Barta and Temple with polynomials for a Coulomb-plus-linear potential in a ball

(a) A particle in the unit ball, with ψ = 0 on the boundary, has H = −∇² + V with V = 1/r + 12r (ħ²/2m = 1). E₀ is its lowest energy. Enclose E₀.
(b) As in (a), with V = 2/r + 12r.
(c) As in (a), with V = 4/r + 12r.

Bounds are rounded outwards (lower ones down, upper ones up), the second level without V is rounded down, and energy variances are rounded up. Gaps and percentages come from the rounded numbers as printed.

(a) The ground state has no node, so work among radial states. Here ∇²ψ = ψ″ + 2ψ′/r, with weight r².

If ψ > 0 inside, Barta's inequality gives E₀ ≥ inf U, where U = Hψ/ψ.

For ψ = (1 − r)(1 − 2r/5) = 1 − 7r/5 + 2r²/5, Hψ = 19/(5r) − 19/5 + 62r/5 − 84r²/5 + 24r³/5, and
  r(1 − r)(5 − 2r)(U − 16) = 19 − 99r + 174r² − 116r³ + 24r⁴ = (r − 1/2)²[(1 − r)(68 − 24r) + 8] ≥ 0
so E₀ ≥ 16.

For ψ = (1 − r)(1 + r − r²) = 1 − 2r² + r³, Hψ = 1/r + 12 − 2r + r² − 24r³ + 12r⁴, and
  r(1 + r − r²)(U − 84/5) = 1 − 19r/5 − 29r²/5 + 144r³/5 − 12r⁴ = (r − 1/3)²[r(104/5 − 12r) + 103/12] + (49/60)(r − 5/21)² ≥ 0
so E₀ ≥ 84/5 = 16.8.

Without V the second level of this sector is 4π² > 39. As
  r(V − 34/5) = 1 − 34r/5 + 12r² = 12(r − 17/60)² + 11/300 ≥ 0
H's second level is E₁ ≥ 39 + 34/5 > 45 = ρ. If E₁ ≥ ρ, then (H − E₀)(H − ρ) ≥ 0, so a state of mean energy η < ρ and variance σ² gives Temple's bounds η − σ²/(ρ − η) ≤ E₀ ≤ η.

For ψ = 1 − 2r² + r³, (H − 18)ψ = 1/r − 6 − 2r + 37r² − 42r³ + 12r⁴. Averaging over the normalized measure, ⟨rⁿ⟩ = 3/(n + 3). Then
  ‖ψ‖² = ⟨1 − 4r² + 2r³ + 4r⁴ − 4r⁵ + r⁶⟩ = 1 − 12/5 + 1 + 12/7 − 3/2 + 1/3 = 31/210
  (ψ, (H − 18)ψ) = ⟨1/r − 6 − 4r + 50r² − 44r³ − 64r⁴ + 121r⁵ − 66r⁶ + 12r⁷⟩ = 3/2 − 6 − 3 + 30 − 22 − 192/7 + 363/8 − 22 + 18/5 = 13/280
  ‖(H − 18)ψ‖² = ⟨1/r² − 12/r + 32 + 98r − 524r² + 380r³ + 1393r⁴ − 3156r⁵ + 2652r⁶ − 1008r⁷ + 144r⁸⟩ = 3 − 18 + 32 + 147/2 − 1572/5 + 190 + 597 − 2367/2 + 884 − 1512/5 + 432/11 = 26/55
so η = 18 + (13/280)/(31/210) = 2271/124 and σ² = (26/55)/(31/210) − (39/124)² < 3.11. Thus E₀ ≥ 2271/124 − 3.11/(45 − 2271/124) > 18.197.

So 18.197 ≤ E₀ ≤ 18.315, a gap of 1.2% of the kinetic energy (9.91). Numerically (uncertified) E₀ ≈ 18.2665. On the same scale the lower bounds 16.000, 16.800 and 18.197 miss it by 23%, 15% and 0.70%, and the upper by 0.49%.

(b) For ψ = (1 − r)(1 − r/2) = 1 − 3r/2 + r²/2, Hψ = 5/r − 6 + 13r − 18r² + 6r³, and
  r(2 − r)(U − 35/2) = 10 − 37r + 83r²/2 − 12r³ = (r − 1/2)²(16 − 12r) + (27/2)(r − 2/3)² ≥ 0
so E₀ ≥ 35/2 = 17.5.

For ψ = (1 − r)(1 + r − r²) = 1 − 2r² + r³, Hψ = 2/r + 12 − 4r + 2r² − 24r³ + 12r⁴, and
  r(1 + r − r²)(U − 58/3) = 2 − 16r/3 − 28r²/3 + 94r³/3 − 12r⁴ = r(r − 1/2)²(58/3 − 12r) + 13(r − 61/156)² + 23/1872 ≥ 0
so E₀ ≥ 58/3 > 19.333.

As
  r(V − 39/4) = 2 − 39r/4 + 12r² = 12(r − 13/32)² + 5/256 ≥ 0
H's second level is E₁ ≥ 39 + 39/4 > 48 = ρ.

For ψ = 1 + 4r/3 − 13r²/3 + 2r³, (H − 21)ψ = −2/(3r) + 23/3 − 146r/3 + 111r² − 94r³ + 24r⁴. Averaging over the normalized measure, ⟨rⁿ⟩ = 3/(n + 3). Then
  ‖ψ‖² = ⟨1 + 8r/3 − 62r²/9 − 68r³/9 + 217r⁴/9 − 52r⁵/3 + 4r⁶⟩ = 1 + 2 − 62/15 − 34/9 + 31/3 − 13/2 + 4/3 = 23/90
  (ψ, (H − 21)ψ) = ⟨−2/(3r) + 61/9 − 320r/9 + 104r²/9 + 2522r³/9 − 2039r⁴/3 + 1984r⁵/3 − 292r⁶ + 48r⁷⟩ = −1 + 61/9 − 80/3 + 104/15 + 1261/9 − 2039/7 + 248 − 292/3 + 72/5 = −4/63
  ‖(H − 21)ψ‖² = ⟨4/(9r²) − 92/(9r) + 371/3 − 8048r/9 + 37762r²/9 − 36832r³/3 + 65515r⁴/3 − 23204r⁵ + 14164r⁶ − 4512r⁷ + 576r⁸⟩ = 4/3 − 46/3 + 371/3 − 2012/3 + 37762/15 − 18416/3 + 65515/7 − 17403/2 + 14164/3 − 6768/5 + 1728/11 = 947/2310
so η = 21 + (−4/63)/(23/90) = 3341/161 and σ² = (947/2310)/(23/90) − (40/161)² < 1.55. Thus E₀ ≥ 3341/161 − 1.55/(48 − 3341/161) > 20.694.

So 20.694 ≤ E₀ ≤ 20.752, a gap of 0.59% of the kinetic energy (9.90). Numerically (uncertified) E₀ ≈ 20.7125. On the same scale the lower bounds 17.500, 19.333 and 20.694 miss it by 32%, 14% and 0.19%, and the upper by 0.40%.

(c) For ψ = (1 − r)(1 + r/2) = 1 − r/2 − r²/2, Hψ = 5/r + 1 + 10r − 6r² − 6r³, and
  r(1 − r)(2 + r)(U − 64/3) = 10 − 122r/3 + 124r²/3 + 28r³/3 − 12r⁴ = (r − 1/2)²[12r(1 − r) + (40 − 44r/3)] + 5r²/3 ≥ 0
so E₀ ≥ 64/3 > 21.33.

For ψ = (1 − r)(1 + 5r/2 − 2r²) = 1 + 3r/2 − 9r²/2 + 2r³, Hψ = 1/r + 33 − 30r + 26r² − 54r³ + 24r⁴, and
  r(2 + 5r − 4r²)(U − 97/4) = 2 + 39r/2 − 453r²/4 + 157r³ − 48r⁴ = (r − 1/2)²[r(109 − 48r) + 31/4] + 1/16 ≥ 0
so E₀ ≥ 97/4 = 24.25.

As
  r(V − 69/5) = 4 − 69r/5 + 12r² = 12(r − 23/40)² + 13/400 ≥ 0
H's second level is E₁ ≥ 39 + 69/5 > 52 = ρ.

For ψ = 1 − r, (H − 26)ψ = 6/r − 30 + 38r − 12r². Averaging over the normalized measure, ⟨rⁿ⟩ = 3/(n + 3). Then
  ‖ψ‖² = ⟨1 − 2r + r²⟩ = 1 − 3/2 + 3/5 = 1/10
  (ψ, (H − 26)ψ) = ⟨6/r − 36 + 68r − 50r² + 12r³⟩ = 9 − 36 + 51 − 30 + 6 = 0
  ‖(H − 26)ψ‖² = ⟨36/r² − 360/r + 1356 − 2424r + 2164r² − 912r³ + 144r⁴⟩ = 108 − 540 + 1356 − 1818 + 6492/5 − 456 + 432/7 = 354/35
so η = 26 and σ² = (354/35)/(1/10) = 708/7. Thus E₀ ≥ 26 − (708/7)/(52 − 26) = 2012/91 > 22.10.

So 24.25 ≤ E₀ ≤ 26.00, a gap of 17% of the kinetic energy (10.1). Numerically (uncertified) E₀ ≈ 25.338. On the same scale the lower bounds 21.33, 24.25 and 22.10 miss it by 40%, 11% and 32%, and the upper by 6.6%.